Ground-state bootstrap of a soft mode with three components

On the whole of ℝ³, with ħ = 1, H = ½(p_x² + p_y² + p_z²) + V and
  V = (x² + y² + z²) + 0.1(x² + y² + z²)² − 0.5(x²y² + x²z² + y²z²) + 0.5(x² + y² + z²)³ + (xy + yz + xz).
Bound the ground energy E₀ on both sides.

Bounds, including derived ones, are rounded outwards (lower ones down, upper ones up). Widths, growth factors and percentages come from the printed numbers, and keep two significant digits.

Expanded, V = 0.5x⁶ + 1.5x⁴y² + 1.5x⁴z² + 1.5x²y⁴ + 3x²y²z² + 1.5x²z⁴ + 0.5y⁶ + 1.5y⁴z² + 1.5y²z⁴ + 0.5z⁶ + 0.1x⁴ − 0.3x²y² − 0.3x²z² + 0.1y⁴ − 0.3y²z² + 0.1z⁴ + x² + xy + xz + y² + yz + z². The ground state is invariant under (x, y, z) → (−x, −y, −z), (y, z) → (z, y) and (x, y) → (y, x). The partial derivatives of V are
  V_x = 3x⁵ + 6x³y² + 6x³z² + 3xy⁴ + 6xy²z² + 3xz⁴ + 0.4x³ − 0.6xy² − 0.6xz² + 2x + y + z
  V_y = 3x⁴y + 6x²y³ + 6x²yz² + 3y⁵ + 6y³z² + 3yz⁴ − 0.6x²y + 0.4y³ − 0.6yz² + x + 2y + z
  V_z = 3x⁴z + 6x²y²z + 6x²z³ + 3y⁴z + 6y²z³ + 3z⁵ − 0.6x²z − 0.6y²z + 0.4z³ + x + y + 2z
Stationarity, ⟨[H, O]⟩ = 0, gives
  O = xp_x: ⟨p_x²⟩ = 3⟨x⁶⟩ + 6⟨x⁴y²⟩ + 6⟨x⁴z²⟩ + 3⟨x²y⁴⟩ + 6⟨x²y²z²⟩ + 3⟨x²z⁴⟩ + 0.4⟨x⁴⟩ − 0.6⟨x²y²⟩ − 0.6⟨x²z²⟩ + 2⟨x²⟩ + ⟨xy⟩ + ⟨xz⟩
So E₀ = ⟨ε⟩, with ε = 2x⁶ + 6x⁴y² + 6x⁴z² + 6x²y⁴ + 12x²y²z² + 6x²z⁴ + 2y⁶ + 6y⁴z² + 6y²z⁴ + 2z⁶ + 0.3x⁴ − 0.9x²y² − 0.9x²z² + 0.3y⁴ − 0.9y²z² + 0.3z⁴ + 2x² + 2xy + 2xz + 2y² + 2yz + 2z².

Every state has ⟨O†O⟩ ≥ 0, and the ground state also has ⟨O†[H, O]⟩ ≥ 0, as O cannot lower its energy.

Give weight 1 to x, y and z and weight 3 to each momentum. Both conditions, for all O up to a total weight, and stationarity, for products of two such O, form a semidefinite program in the moments. Its least and greatest ⟨H⟩ bound E₀, and its duals are checked exactly. The width between the bounds is relative to the zero-point energy, E₀ − min V ≈ 2.82.

constraints | free moments | lower | upper | width | seconds
⟨V⟩ with position moments only | 13 | −0.0001 | none | — | 0.02
weight 3, without ⟨O†[H, O]⟩ ≥ 0 | 13 | 2.738 | none | — | 0.04
weight 3 (23 operators) | 17 | 2.738 | 3.26 | 0.19 | 0.06
weight 4 (47 operators) | 38 | 2.794 | 2.834 | 0.014 | 0.3
weight 5 (86 operators) | 67 | 2.81855 | 2.8203 | 6.2×10⁻⁴ | 1
weight 6 (150 operators) | 107 | 2.819077 | 2.819131 | 1.9×10⁻⁵ | 8
weight 7 (249 operators) | 170 | 2.81909803 | 2.81909808 | 1.8×10⁻⁸ | 48

Trial states give E₀ ≤ 2.859 (Hartree product) and E₀ ≤ 2.81909812 (24 oscillator states a variable). The bootstrap's upper bound passes the first at weight 4.

With constraints left out at weight 5, each bound's distance from the opposite end of the best interval, [2.81909803, 2.81909808], grows by the factor in brackets:

restriction | lower | upper
momenta appear in no product | 2.8118 (×13) | 3.23 (×340)
no O above weight 3 mixes variables | 2.779 (×73) | 3.10 (×230)
no O above weight 3 mixes three variables | 2.81831 (×1.4) | 2.8217 (×2.2)
⟨O†O⟩ only without momenta | 2.15 (×1200) | 2.93 (×92)
⟨O†[H, O]⟩ ≥ 0 only to weight 4, stationarity kept | 2.81852 (×1.1) | 2.831 (×9.9)

The same constraints bound other means. The further columns are uncertified.

mean of | certified at weight 5 | a loose optimum at weight 3, without ⟨O†[H, O]⟩ ≥ 0 | Hartree product state
x² | [0.21297, 0.21338] | 0.2163 | 0.21
xy | [−0.01522, −0.01499] | −0.015 | 0 within 10⁻⁴
x⁴ | [0.12529, 0.12569] | 0.1387 | 0.12
p_x² | [1.21120, 1.21213] | 1.17 | 1.22

The loose optimum has ⟨x⁴⟩/⟨x²⟩² = 2.96, while the true ratio is in [2.751, 2.772]. O = y − z − 0.08x²y + 0.08x²z + 0.01xy² − 0.01xz² − 0.09y³ + 0.09y²z − 0.09yz² + 0.09z³ has zero mean, ⟨O[H, O]⟩ ≤ 0.8259 and ⟨O²⟩ ≥ 0.3797, so E₁ − E₀ ≤ 2.176 (diagonalization gives 2.173). A Gaussian with variances 0.2, 0.2 and 0.2 gives E₀ ≤ 2.8950, above the best upper bound by 2.7% of the zero-point energy.